Three strictly correlated electrons in a super-Gaussian dot

In the continuous plane, three electrons have a density ρ ∝ exp(−r³). Pairs at distance d repel with w = 1/√(d² + 0.25). V is the least mean repulsion of any plan, a joint distribution of the 3 positions with density ρ.

Bounds on V are rounded outwards (lower ones down, upper ones up), and percentages come from the printed numbers.

A first bound uses only ∫r²ρ ≈ 3·0.659 ≈ 1.98. As Σ_{i<j} d² = 3Σ|r_i|² − |Σr_i|², the mean d² of the 3 pairs is at most 1·1.98 = 1.98, and since w is falling and convex in d², V is at least 3 times w at that d²: V ≥ 2.00.

Upper bounds. The mean number N(r) within r is 1, 2 at r = 0.569, 0.880. Cut ρ into 1200 thin annuli of equal weight, deal them into 400 equally likely configurations, optimize each one's angles and rotate it at random. Placing electrons at N(r) = t, 1 + t, 2 + t for 0 < t < 1 gives V ≤ 2.24907, the zigzag t, 2 − t, 2 + t gives 2.21639, and annealing the deal gives 2.20676 (1 s).

Lower bounds. Suppose w ≥ g = u(r) + u(r′) + Σ_{l≤L} K_l(r, r′) cos lθ at all radii and mutual angles θ, where each kernel K_l is positive semidefinite. Summed over all pairs and self-pairs, its term is a sum of squared multipole moments, which average at least those of ρ (zero for l > 0). So V ≥ 2∫ρu + ½∬ρρK₀ − ½Σ∫ρK_l(r, r). A semidefinite program finds g in 18 radial splines, and interval arithmetic checks it everywhere, lowering it slightly where needed. Gaps to the best plan are relative to its repulsion:
L | unknowns | V ≥ | gap | time | g at r = r′ = 0.72
0 | 171 | 1.99858 | 9.4% | 4 s | 0.656
1 | 342 | 2.20589 | 0.039% | 7 s | 0.851 + 0.213 cos θ
2 | 513 | no gain | 0.039% | 7 s | 0.850 + 0.212 cos θ
3 | 684 | 2.20590 | 0.039% | 7 s | 0.850 + 0.212 cos θ
Terms of g under 0.0005 in size are left out.

So 2.20590 ≤ V ≤ 2.20676. What follows is uncertified.

The bound's derivative approximates the Kantorovich potential v = δV/δρ; a trap −v would balance the repulsion. The last three columns are averages over the best plan, for an electron at r and for the count within r:
r | N(r) | ρ | v − v(1.3) | outward force | distance to nearest neighbour | count's variance
0.25 | 0.21 | 1.0 | 0.919 | 0.74 | 1.1 | 0.16
0.43 | 0.60 | 0.98 | 0.765 | 0.93 | 0.92 | 0.24
0.54 | 0.91 | 0.90 | 0.660 | 0.97 | 0.99 | 0.38
0.63 | 1.20 | 0.82 | 0.572 | 0.98 | 1.1 | 0.23
0.72 | 1.49 | 0.73 | 0.485 | 0.96 | 1.1 | 0.27
0.81 | 1.78 | 0.62 | 0.399 | 0.93 | 1.2 | 0.58
0.91 | 2.09 | 0.50 | 0.308 | 0.89 | 1.1 | 0.54
1 | 2.33 | 0.39 | 0.230 | 0.85 | 1.1 | 0.46
1.3 | 2.83 | 0.12 | 0 | 0.68 | 1.5 | 0.14

How closely the rounded series for g follow w at r = r′ = 0.72 (rounded and not yet lowered, they can slightly exceed it):
θ | w | L = 1 | L = 2 | L = 3
15° | 1.872 | 1.057 | 1.055 | 1.055
30° | 1.604 | 1.035 | 1.034 | 1.034
45° | 1.344 | 1.002 | 1.000 | 1.000
60° | 1.141 | 0.958 | 0.956 | 0.956
75° | 0.991 | 0.906 | 0.905 | 0.905
90° | 0.882 | 0.851 | 0.850 | 0.850
105° | 0.802 | 0.796 | 0.795 | 0.795
120° | 0.744 | 0.745 | 0.744 | 0.744
150° | 0.677 | 0.667 | 0.666 | 0.666
180° | 0.656 | 0.638 | 0.638 | 0.638

Each program's dual is a relaxed pair distribution. In any plan 3 + 2⟨Σ_{i<j} cos lθ⟩ is a mean square, but these distributions need to keep it nonnegative only for l ≤ L:
l | L = 1 | L = 2 | L = 3 | plan
1 | 0.1 | 0.1 | 0.1 | 0.1
2 | 0.1 | 0.2 | 0.2 | 0.2
3 | 8 | 8 | 8 | 8
4 | 0.3 | 0.3 | 0.3 | 1.0
5 | 1.0 | 1.0 | 1.0 | 0.6
6 | 7 | 7 | 7 | 6

Some of the plan's configurations, as radii and angles from the outermost, with their repulsion before rounding:
1.1 at 0°, 0.97 at 137°, 0.17 at 257°: repulsion 2.12
0.94 at 0°, 0.93 at 125°, 0.30 at 243°: repulsion 2.22
1.2 at 0°, 0.63 at 117°, 0.39 at 253°: repulsion 2.19
1.4 at 0°, 0.50 at 110°, 0.47 at 252°: repulsion 2.12
0.82 at 0°, 0.72 at 118°, 0.54 at 241°: repulsion 2.31